One qubit and one mode with tilted coupling

With Pauli matrices X, Y, Z and an untruncated oscillator a, in units of a's quantum,
H = 0.25Z + a†a + (X + 0.5Z)(a + a†).
Bound the ground energy E from below, by sums of squares and by constraints on the ground state's moments.

Bounds are rounded outwards (lower ones down, upper ones up). Gaps and percentages come from the printed numbers, unless stated otherwise.

H is real. A Ritz state with up to 12 quanta gives E ≤ −1.375168, which is S ≈ 1.13 below the uncoupled level at −0.250. Dropping the square A†A with A = X + 0.5Z + a leaves −1.25 + 0.25Z, so E ≥ −1.5000, a gap of 0.11 S.

Any other squares A†A may be dropped too, if what remains acts on the qubit alone. Letting A combine a, a† and qubit operators of the same symmetry gives −1.3996, closing 80% of that gap. Further terms in A, the best pair first, with the runners-up in brackets:
Xa and Xa†: −1.3802, 96% closed (in their place, the pair with Za would reach about −1.3903 and that with iYa −1.3996).
iYa and iYa†: −1.3791, 97% closed (in their place, the pair with Za would reach about −1.3791).

Pruned and rounded, such a certificate is H = R + Σ Qᵢⱼvᵢ†vⱼ, with Q positive semidefinite and given by its lower triangle:
v = (1, X, Z, a, a†, Xa, Xa†, iYa),
Q = [0.04; −0.028, 0.814; 0.125, −0.343, 0.479; −0.025, 0.411, −0.204, 0.214; 0.026, 0.075, 0.052, 0.029, 0.029; −0.026, −0.076, −0.052, −0.028, −0.029, 0.031; 0.026, 0.075, 0.052, 0.029, 0.028, −0.029, 0.029; 0.104, −0.652, 0.514, −0.352, 0, 0, 0, 0.697].
Expanding reproduces H's terms with oscillators, here up to adjoints:
Xa: −0.026 + 0.026 + 0.411 + 0.075 + 0.514 = 1
Za: 0.652 − 0.204 + 0.052 = 0.5
a†a: 0.214 + 0.029 + 0.031 + 0.029 + 0.697 = 1
a: −0.025 + 0.026 − 0.076 + 0.075 = 0
iYa: 0.104 − 0.052 − 0.052 = 0
a²: 0.029 − 0.029 = 0
Xa²: 0.029 − 0.029 = 0
Xa†a: −2·0.028 + 2·0.028 = 0
What remains is R = −1.391, so E ≥ −1.391. This short version closes 87% of the first gap.

Allowing every A that is linear in the oscillator is the same as minimizing ⟨H⟩ over moments of degree 2 with all ⟨A†A⟩ ≥ 0, and gives −1.3791. An eigenstate also has ⟨[H, O]⟩ = 0, which that optimum violates. For example, with shares from unrounded bounds:
[H, Za] = −0.5 − iY − Za − 2i(Ya² + Ya†a) has the mean 0.052. Imposed alone, it closes 12% of what is left.
[H, iYa] = 0.5X − Z + 0.5Xa − iYa + Xa² + Xa†a − 2(Za² + Za†a) has the mean 0.053. Imposed alone, it closes 1.7% of what is left.
[H, Xa] = −1 + 0.5iY − Xa + 0.5iYa + i(Ya² + Ya†a) has the mean −0.0097. Imposed alone, it closes 1.0% of what is left.
A ground state has ⟨O†[H, O]⟩ ≥ 0 as well, since O cannot lower its energy. One case limits the fourth moment:
O = a²: ⟨2Xa†²a + Za†²a + 2a†²a²⟩ ≤ 0.

In the table O runs over the products whose commutator fits the degree, and ⟨Oᵢ†[H, Oⱼ]⟩ is a positive matrix.
constraints | moments | lower bound | gap/S | time
degree 2: squares | 13 | −1.3791 | 0.0035 | 10 ms
and [H, O] | 13 | −1.37603 | 7.6e-4 | 10 ms
and O†[H, O] | 13 | −1.37602 | 7.5e-4 | 20 ms
degree 4: squares alone | 32 | −1.3791 | 0.0035 | 30 ms
and O†[H, O] for O = a² | 32 | −1.37576 | 5.2e-4 | 20 ms
and [H, O] | 32 | −1.375224 | 5.0e-5 | 20 ms
and O†[H, O] | 32 | −1.375183 | 1.3e-5 | 30 ms
Squares of degree 4 alone gain nothing, as their quartic terms cannot cancel. The solver's residuals are bounded with the ground state's ‖aᵏψ‖ ≤ 1.5ᵏ, which follows from taking those powers for O. Maximizing ⟨H⟩ under the last row's constraints gives E ≤ −1.351 with no trial state.

With ⟨H⟩ held below the Ritz bound, the sixth row encloses these moments of the equal mixture of ground states:
moment | first row's optimum (uncertified) | proved
⟨Z⟩ | −0.551 | [−0.5456, −0.5446]
⟨Xa⟩ | −0.944 | [−0.945, −0.942]
⟨Za⟩ | −0.567 | [−0.576, −0.573]
⟨a²⟩ | 1.228 | [1.229, 1.233]
⟨a†a⟩ | 1.214 | [1.220, 1.226]